5 to 41 fermions held together by a power-law potential in two dimensions

N identical fermions move in the two-dimensional continuum at zero total momentum, with H = Σpᵢ²/2m + Σv(rᵢⱼ) over all pairs and v(r) = r^(5/2). Units are ħ = m = 1. They have two spin states. Bound the bottom E of the spectrum when these hold 3 + 2, 4 + 4, 10 + 9 or 21 + 20 particles.

Bounds are rounded outwards (lower ones down, upper ones up), with each boson energy in the summary rounded up. Gaps come from the printed numbers.

Pairs. At zero total momentum H is the sum over pairs of ap² + v with a = 2/N (Hall–Post), so an even pair is above that operator's lowest even level, and an odd pair above its lowest odd one. Even pairs outnumber odd ones by at most Σ(column − row) over the Young diagram whose columns are the spin populations.
Stars. H is also half the sum, over each choice of a central particle, of the others moving independently around it in ap² + v with a = 1/(N − 1) (Lévy-Leblond). They must fill its levels by Pauli's rule. Let Fₙ be the sum of the lowest n states; labels such as 1p count the levels within a partial wave. A spin state with n particles then contributes [(N − n)Fₙ + nFₙ₋₁]/2.
Upper bounds come from determinants of oscillator orbitals, the lowest being exp(−r²/2s), filled in the order x, y, xx, xy, …. With Q quanta, their internal kinetic energy is (Q + (N − 1))/2s, and their potential energy is a sum of Talmi integrals Iₖ, the means of v in the densities r²ᵏ exp(−r²/2s). As v is convex in r², any tangent α + λr² lies below it, and that solvable problem bounds E from the same side (envelope theory).

N = 3 + 2. At a = 2/5 the even and odd levels are at least 1.261 and 2.659. The diagram gives −2, so at least 6 of the 10 pairs are odd, and E ≥ 4 × 1.261 + 6 × 2.659 ≥ 20.99. At a = 1/4 the lowest states are at or above 0.971 (1s) and 2.048 (1p ×2), so E ≥ F₃ + 3 F₂ + F₁ = 1 × 5.067 + 3 × 3.019 + 1 × 0.971 ≥ 15.09. The determinant has Q = 3 and ⟨H⟩ = 3.5/s + (7/2)I₀ + (11/2)I₁ + I₂. At s = 0.271, I₀, I₁, … ≈ 0.5269, 1.186, 1.926, so ⟨H⟩ ≈ 12.92 + 10.29 and E ≤ 23.21. The tangent at r = 0.995 has α ≈ −0.24689 and λ ≈ 1.2469, so E ≥ 10α + 7√(10λ) ≥ 22.24.

N = 4 + 4. At a = 1/4 the even and odd levels are at least 0.971 and 2.048. The diagram gives −8, so at least 18 of the 28 pairs are odd, and E ≥ 10 × 0.971 + 18 × 2.048 ≥ 46.57. At a = 1/7 the lowest states are at or above 0.712 (1s), 1.501 (1p ×2) and 2.333 (1d ×2), so E ≥ 4 F₄ + 4 F₃ = 4 × 6.047 + 4 × 3.714 ≥ 39.04. The determinant has Q = 8 and ⟨H⟩ = 7.5/s + (489/64)I₀ + (255/16)I₁ − (37/32)I₂ + (63/16)I₃ + (105/64)I₄. At s = 0.215, I₀, I₁, … ≈ 0.39452, 0.88767, 1.4425, 2.0435, 2.6821, so ⟨H⟩ ≈ 34.884 + 27.940 and E ≤ 62.83. The tangent at r = 0.98 has α ≈ −0.23769 and λ ≈ 1.2374, so E ≥ 28α + 15√(16λ) ≥ 60.08.

N = 10 + 9. At a = 2/19 the even and odd levels are at least 0.600 and 1.266. The diagram gives −72, so on average at least 121.5 of the 171 pairs are odd, and E ≥ 49.5 × 0.600 + 121.5 × 1.266 ≥ 183.5. At a = 1/18 the lowest states are at or above 0.421 (1s), 0.888 (1p ×2), 1.380 (1d ×2), 1.408 (2s), 1.891 (1f ×2) and 1.930 (2p ×2), so E ≥ 4.5 F₁₀ + 10 F₉ + 4.5 F₈ = 4.5 × 14.007 + 10 × 12.077 + 4.5 × 10.147 ≥ 229.4. The determinant has Q = 37 and ⟨H⟩ ≈ 27.5/s + 1812 s^(5/4). At s = 0.141, ⟨H⟩ ≈ 195.0 + 156.6 and E ≤ 351.6. The tangent at r = 0.949 has α ≈ −0.2193 and λ ≈ 1.218, so E ≥ 171α + 55√(38λ) ≥ 336.6.

N = 21 + 20. At a = 2/41 the even and odd levels are at least 0.3919 and 0.8263. The diagram gives −380, so at least 600 of the 820 pairs are odd, and E ≥ 220 × 0.3919 + 600 × 0.8263 ≥ 581.9. At a = 1/40 the lowest states are at or above 0.2703 (1s), 0.5699 (1p ×2), 0.8861 (1d ×2), 0.9039 (2s), 1.2138 (1f ×2), 1.2391 (2p ×2), 1.5507 (1g ×2), 1.5802 (2d ×2), 1.5923 (3s), 1.8950 (1h ×2), 1.9275 (2f ×2) and 1.9466 (3p ×2), so E ≥ 10 F₂₁ + 21 F₂₀ + 10 F₁₉ = 10 × 28.3843 + 21 × 26.4377 + 10 × 24.4911 ≥ 1083.9. The determinant has Q = 135 and ⟨H⟩ ≈ 87.5/s + 13643 s^(5/4). At s = 0.096, ⟨H⟩ ≈ 911.5 + 729.0 and E ≤ 1640.5. The tangent at r = 0.937 has α ≈ −0.2125 and λ ≈ 1.210, so E ≥ 820α + 175√(82λ) ≥ 1568.9.

Summary. The first bound puts every pair in the even level. The gap is between the best lower bound and the upper one, relative to the trial state's kinetic energy.
N | no Pauli rule | parity | stars | envelope | upper bound | gap
3 + 2 | 12.61 | 20.99 | 15.09 | 22.24 | 23.21 | 7.5% (envelope)
4 + 4 | 27.18 | 46.57 | 39.04 | 60.08 | 62.83 | 7.9% (envelope)
10 + 9 | 102.6 | 183.5 | 229.4 | 336.6 | 351.6 | 7.7% (envelope)
21 + 20 | 321.3 | 581.9 | 1083.9 | 1568.9 | 1640.5 | 7.9% (envelope)
Subtracting the energy of a Gaussian state of as many bosons proves that antisymmetry costs at least 22.24 − 12.63 = 9.61 for N = 5, 60.08 − 27.24 = 32.84 for N = 8, 336.6 − 102.9 = 233.7 for N = 19 and 1568.9 − 321.8 = 1247.1 for N = 41.